50 spins with all-to-all anisotropic exchange: bounds from sums of squares

50 spins ½ in a fully symmetric state have antiferromagnetic couplings along x and ferromagnetic ones along y, in a field (0, 0, 80). On the 51 states of S = 25, with [S_x, S_y] = iS_z,
H = S_x² − 3 S_y² − 80 S_z.
Bound the lowest eigenvalue E.

Bounds are rounded outwards (lower ones down, upper ones up). Gaps and percentages come from the printed numbers, unless stated otherwise.

A coherent state along the unit vector n has ⟨S_x²⟩ = 612.5 n_x² + 12.5, so ⟨H⟩ = 612.5 n_x² − 1837.5 n_y² − 2000 n_z − 25. At n = (0, √0.704064, 0.544), E ≤ −2406.71. At the unrounded minimum the curvatures of ⟨H⟩/S are 103.46 and 196.00, so harmonic fluctuations would lower its −2406.718 by (√196.00 − √103.46)²/4, to −2410.382 (uncertified). With m the projection on the unrounded best n, the states m = 24 and 23 lie 150 and 295 above m = 25, and |⟨25|H|23⟩| ≈ 33.0. Mixing m ≥ 23 gives E ≤ −2410.387, m ≥ 21 gives E ≤ −2410.585 and m ≥ 17 gives E ≤ −2410.606.

Berezin–Lieb. H is an integral over coherent-state projectors, which resolve the identity, of a function found by S_x → 26 n_x and S_x² → 26·26.5 n_x² − 13. So E is at least that function's minimum on the sphere. The function is 689 n_x² − 2067 n_y² − 2080 n_z + 26. Adding 2067 (n² − 1) and completing squares, E ≥ 26 − 2067 − 1040²/2067 ≥ −2564.28.

Real squares. Adding 3 times the Casimir S_x² + S_y² + S_z² = 650 gives H + 1950 = 4 S_x² + 3 S_z² − 80 S_z. Completing each square, E ≥ −1950 − 40²/3 ≥ −2483.34. Equality would need the sharp values S_x = 0 and S_z ≈ 13.3, against ΔS_x ΔS_y ≥ |⟨S_z⟩|/2 ≈ 6.65.

Complex squares are positive too, and bring in the commutators:
A = 4.001 S_x + 0.06 iS_y, A†A = 16.008001 S_x² + 0.0036 S_y² − 0.24006 S_z,
B = 3.001 S_z − 39.97, B†B = 9.006001 S_z² − 239.89994 S_z + 1597.6009.
With 3.001 times the Casimir,
H + 1950.65 = 4.001 S_x² + 0.001 S_y² + 3.001 S_z² − 80 S_z = A†A/4.001 + B†B/3.001 + r S_y² − 39.97²/3.001,
where r = 0.001 − 0.06²/4.001 ≈ 0.00010 > 0. So E ≥ −1950.65 − 39.97²/3.001 ≥ −2483.01.

Diagonalization gives E ≤ −2410.6067, which is about 3.89 below the best coherent state's −2406.718. Gaps are shares of that 3.89. The ground state's unrounded moments give ⟨A†A/4.001⟩ ≈ 35, ⟨B†B/3.001⟩ ≈ 37 and ⟨r S_y²⟩ ≈ 0.044. The harmonic estimate is too high by 5.8%. The best sums of squares of polynomials of degree d in the spin give these bounds, beside the (uncertified) moments of their dual solutions. Each row has its own certificate, which isn't printed, so d = 1 can beat the rounded squares above.
d | operators | E ≥ | gap | ⟨S_x²⟩ | ⟨S_y²⟩ | ⟨S_z²⟩ | ⟨S_z⟩ | time
1 | 4 | −2482.9573 | 1860% | 0.09 | 472.47 | 177.43 | 13.32 | 20 ms
2 | 9 | −2411.3309 | 19% | 8.45 | 439.93 | 201.62 | 13.75 | 60 ms
3 | 16 | −2410.6246 | 0.46% | 8.92 | 440.65 | 200.42 | 13.72 | 0.1 s
4 | 25 | −2410.6080 | 0.033% | 8.94 | 440.73 | 200.33 | 13.72 | 0.4 s
exact | – | −2410.6068 | – | 8.94 | 440.73 | 200.32 | 13.72 | –

For other spins, with the linear terms multiplied by S/25, the energy, that scale and each method's gap are below. The row S = 25 uses the figures above, and the others unrounded ones.
S | E ≤ | scale | Berezin–Lieb | real squares | d = 1 | d = 2
6 | −140.58 | 2.07 | 1862% | 778% | 763% | 16%
25/2 | −603.57 | 2.18 | 3595% | 1649% | 1633% | 36%
25 | −2410.60 | 3.89 | 3950% | 1870% | 1860% | 19%
50 | −9637.33 | 7.45 | 4078% | 1960% | 1955% | 9.0%
100 | −38540.80 | 14.6 | 4139% | 2004% | 2002% | 4.4%